Completing the square for Li₂H₅¹⁰⁺ as a piece of the simple cubic lattice

Nuclei 1–7, of charges 1, 3, 1, 1, 1, 3, 1, are fixed at (0,0,1), (0,1,1), (0,2,1), (1,1,1), (2,1,0), (2,1,1) and (2,1,2), in units of 0.5. An electron in ℝ³, at distances r₁, …, r₇ from them, has H = −½Δ − 1/r₁ − 3/r₂ − 1/r₃ − 1/r₄ − 1/r₅ − 3/r₆ − 1/r₇ in atomic units. We bound its ground energy E from below by an inequality that holds point by point.

Bounds are rounded outwards (lower ones down, upper ones up). Gaps, and the percentages of them closed, come from the printed numbers.

For any real vector field F, ‖∇ψ + Fψ‖² ≥ 0 shows that E is at least the infimum of W = V + ½div F − ½|F|², V being H's potential. With unit vectors uᵢ pointing away from the nuclei, div uᵢ = 2/rᵢ. So F = u₁ + 3u₂ + u₃ + u₄ + u₅ + 3u₆ + u₇ cancels V exactly, but reaches |F| = 11 far away and proves only E ≥ −60.5.

The point group D₂d makes the sites within {1,3,5,7} and {2,6} equivalent. The distances are
site | to 1 | to 2 | to 3 | to 4 | to 5 | to 6 | to 7
1 | 0 | 0.5 | 1 | 0.707 | 1.22 | 1.12 | 1.22
2 | 0.5 | 0 | 0.5 | 0.5 | 1.12 | 1 | 1.12
4 | 0.707 | 0.5 | 0.707 | 0 | 0.707 | 0.5 | 0.707

Keep those cusps but let F = Σ fᵢuᵢ weaken with tᵢ = rᵢ/(rᵢ + 0.8). Then V + ½div F = Σ [(fᵢ − Zᵢ)/rᵢ + ½uᵢ·∇fᵢ], Zᵢ being the charges. Tuning the coefficients, and then searching among round ones nearby, gives
f₁ = 1 − 3t₁ − 9.5t₁² + 3t₁t₂ − 0.5t₁t₃ + 3t₁t₄ − 1.5t₁(t₅+t₇) − 1.5t₁t₆,
f₂ = 3 − 2.5t₂ + t₂² + 2.5t₂(t₁+t₃) + 0.5t₂t₄ + 4t₂(t₅+t₇) + 5t₂t₆,
f₄ = 1 − 4.5t₄ − 3t₄² + 2t₄(t₁+t₃+t₅+t₇) + 3t₄(t₂+t₆),
and the others by symmetry. Far away every t is 1, so Σ fᵢ = 4×(−10.5) + 2×20 + 7.5 = 5.5 and W = −15.125. At some nearer points, in floating point, with W from the two rounded columns before it:
point | all tᵢ | all fᵢ | V + ½div F | ½F² | W
midway 1–2 | 0.24 0.24 0.48 0.41 0.59 0.56 0.59 | −0.47 4.73 −3.05 1.19 −3.36 5.98 −3.36 | −11.202 | 4.047 | −15.249
midway 2–4 | 0.41 0.24 0.41 0.24 0.53 0.48 0.53 | −2.29 4.56 −2.29 1.17 −3.09 5.53 −3.09 | −14.770 | 0.459 | −15.229
midway 1–4 | 0.31 0.31 0.50 0.31 0.54 0.50 0.54 | −1.05 5.07 −3.17 1.23 −3.12 5.78 −3.12 | −13.480 | 2.877 | −16.357
midway 1–6 | 0.41 0.41 0.53 0.24 0.48 0.41 0.48 | −2.00 5.60 −3.43 1.26 −2.83 5.58 −2.83 | −13.751 | 2.901 | −16.652
midway 1–5 | 0.43 0.43 0.54 0.31 0.43 0.43 0.54 | −2.16 5.85 −3.43 1.33 −2.16 5.85 −3.43 | −12.478 | 4.186 | −16.664
At a nucleus W stays finite, but can depend on the direction of approach: −13.88 ± 1.96 at 1, −15.71 ± 0.41 at 2 and −16.56 at 4. The lowest value that a search finds is −16.701, at the distances 0.43, 0.41, 0.81, 0.49, 1.2, 0.90, 0.87 from the nuclei. Points prove nothing between them, so interval arithmetic covers space, up to symmetry, with about 500000 boxes, and proves W ≥ −16.71 in all of them and beyond. Hence E ≥ −16.71.

W is concave in the coefficients, so tuning them is a convex problem. The proved floors below come from unrounded coefficients, tuned with a penalty on their size and a margin far away to spare boxes; the last column is the optimum without those, on sample points and uncertified. If ten million boxes give no proof, the penalty is raised, and the table counts only the last try. Gaps are measured from the top of −16.113 ≤ E ≤ −16.097, which 16 Sturmian shells give in 2.0 s.
terms in fᵢ | coefficients | E ≥ | gap/(−E) | boxes | time | optimum
tᵢ | 3 | −20.4 | 27% | 4000 | 0.2 s | −20.4
up to tᵢ² | 6 | −17.8 | 11% | 200000 | 0.6 s | −17.7
up to tᵢ⁴ | 12 | −17.5 | 8.7% | 200000 | 0.8 s | −17.2
up to tᵢ², tᵢtⱼ | 17 | −16.3 | 1.3% | 6000000 | 32 s | −16.27
up to tᵢ³, tᵢtⱼ | 20 | −16.3 | 1.3% | 6000000 | 34 s | −16.25
up to tᵢ⁴, tᵢtⱼ, tᵢ²tⱼ, tᵢtⱼ² | 45 | −16.23 | 0.83% | 5000000 | 27 s | −16.12
Row 5's own tuning proved only −16.34, so it shows the floor of an earlier field in its family.

From the optimum −17.7, two more powers of tᵢ close 31% of the gap, and the products tᵢtⱼ instead close 89%. Leaving out one product and its symmetric partners lowers the optimum −16.27 to −16.33 for t₂t₄ (0.5 apart) and −16.32 for t₁t₂ (0.5 apart), but widens the fourth row's optimal gap by under a fifth for t₁t₃ (1 apart), t₁t₄ (0.707 apart), t₁t₅ (1.22 apart), t₁t₆ (1.12 apart) or t₂t₆ (1 apart).